How a potential on C4 polarizes the rest of 1H-1,2,3-triazole

1H-1,2,3-Triazole, C₂H₃N₃, is the planar ring NH–N–N–CH–CH, numbered 1 to 5 in that order. The ring atoms lie on a circle in the yz plane, with z pointing from its centre to N1 and numbers increasing from +z towards +y, and outside bonds are radial. It has N1–N2 = 1.34, N2–N3 = 1.29, N3–C4 = 1.36, C4–C5 = 1.38, C5–N1 = 1.35, N–H = 1.01 and C–H = 1.09 Å. Ĥ is the Coulomb Hamiltonian of 6 π electrons (30 more are frozen) in 5 orbitals: π₁² π₂² π₃² of Hartree–Fock (RHF) in cc-pVDZ, and the 2 virtual π combinations closest to the STO-3G space. Its rounded integrals define a finite-basis problem, not the continuum one. Energies are in Eh, with totals counted from E(RHF) = −240.786 Eh. The Fock levels are π₁ −0.641 (38% on N1), π₂ −0.422 (41% on N3), π₃ −0.357 (36% on C4), π₄ 0.228 (37% on N2) and π₅ 0.318 (45% on C4). Percentages are uncertified weights of orbitals on atoms and, below, of vectors in excitations i → a of the RHF determinant (only the largest are listed).

ψ is the lowest of 50 ¹A′ states (in Cs), with energy E₀. Let O_b be the number of π electrons on atom b, in Löwdin-orthogonalized projections of the valence STO-3G functions. Adding −εO_a to Ĥ, where a is C4, changes ⟨O_b⟩ by εR_b to first order. Bound R_b, first when b is N2. Bounds are rounded outwards. Widths are taken from the printed bounds; other table entries, intermediate steps and diagnostics use unrounded values.

As an exception, the self-response's ratio to the uncoupled one comes from the printed numbers. Its range is rounded outwards.

R_b = 2⟨f|K⁻¹|g⟩, where K = Ĥ − E₀, and f and g are the parts of O_aψ and O_bψ orthogonal to ψ. An untimed diagonalization, then verified, supplies ψ and the gap in K ⪰ Δ for each symmetry in which f has a part:
symmetry | states | lowest state | Δ | f consists of | ‖f‖ | ‖g‖ | ⟨f, g⟩
¹A′ | 49 | 35% π₃ → π₄ | 0.305 | 60% π₃ → π₅ and 20% π₂ → π₅ | 0.6127 | 0.5889 | −0.0056

For any x and y, with residuals r = f − Kx and s = g − Ky, J = ⟨f, y⟩ + ⟨x, s⟩ is off by ⟨r|K⁻¹|s⟩. As ‖2K⁻¹ − 1/Δ‖ ≤ 1/Δ, R_b lies in 2J + (⟨r, s⟩ ± ‖r‖‖s‖)/Δ (Barnsley–Robinson). With x = y = 0 this is (−0.005595 ± 0.6127×0.5889)/0.305 ≈ [−1.21, 1.17]. Taking x = f/ω, with f's mean excitation energy ω = 0.514, and y likewise, gives −0.0391 + (0.003653 ± 0.1310×0.1531)/0.305 ≈ [−0.10, 0.04]. Later rows make J stationary in larger spaces: the span of O_cψ over all atoms c, or excitations of the determinant. Widths are relative to the uncertified R_b = −0.0251.
x and y | dimension | ms | 2J | centre shift | ± | R_b | relative width | R_a
x = y = 0 | 0 | 0.4 | 0 | −0.018 | 1.183 | [−1.21, 1.17] | 9480% | [0.00, 2.47]
x ∝ f, y ∝ g | 1 | 0.5 | −0.039 | 0.012 | 0.066 | [−0.10, 0.04] | 558% | [1.46, 1.58]
span of all O_cψ | 4 | 0.8 | −0.036 | 0.009 | 0.059 | [−0.09, 0.04] | 518% | [1.46, 1.57]
singles | 6 | 0.6 | 0.023 | −0.089 | 0.372 | [−0.44, 0.31] | 2990% | [1.30, 2.08]
up to doubles | 27 | 0.6 | −0.012 | −0.022 | 0.194 | [−0.23, 0.17] | 1590% | [1.41, 1.88]
up to triples | 43 | 0.6 | −0.0245 | −0.0023 | 0.0119 | [−0.039, −0.014] | 99.6% | [1.517, 1.535]

2J is no bound off the diagonal: it is too high in the row 'singles' and too low in 'x ∝ f, y ∝ g'. The 4 vectors made from the correlated ψ give an interval 3.1 times narrower than the 27 excitations of the determinant.

For all atoms, beside the uncertified sum over uncoupled RHF orbitals:
b | bonds from C4 | ⟨f, g⟩ | uncoupled | x ∝ f, y ∝ g | span of all O_cψ | up to triples | first of all the trial spaces to fix the sign
C4 | 0 | 0.3754 | 1.380 | [1.46, 1.58] | [1.46, 1.57] | [1.517, 1.535] | x ∝ f, y ∝ g
N3 | 1 | −0.1427 | −0.401 | [−0.60, −0.48] | [−0.590, −0.491] | [−0.553, −0.534] | x ∝ f, y ∝ g
C5 | 1 | −0.2153 | −0.802 | [−0.95, −0.82] | [−0.95, −0.82] | [−0.901, −0.881] | x ∝ f, y ∝ g
N1 | 2 | −0.0118 | −0.104 | [−0.13, 0.01] | [−0.13, 0.00] | [−0.081, −0.047] | up to triples
N2 | 2 | −0.0056 | −0.073 | [−0.10, 0.04] | [−0.09, 0.04] | [−0.039, −0.014] | up to triples

Alternation of the sign with the number of bonds provably fails at N1 and N2. By the best bounds on R_a, the self-response is 1.09 to 1.12 times the uncoupled one.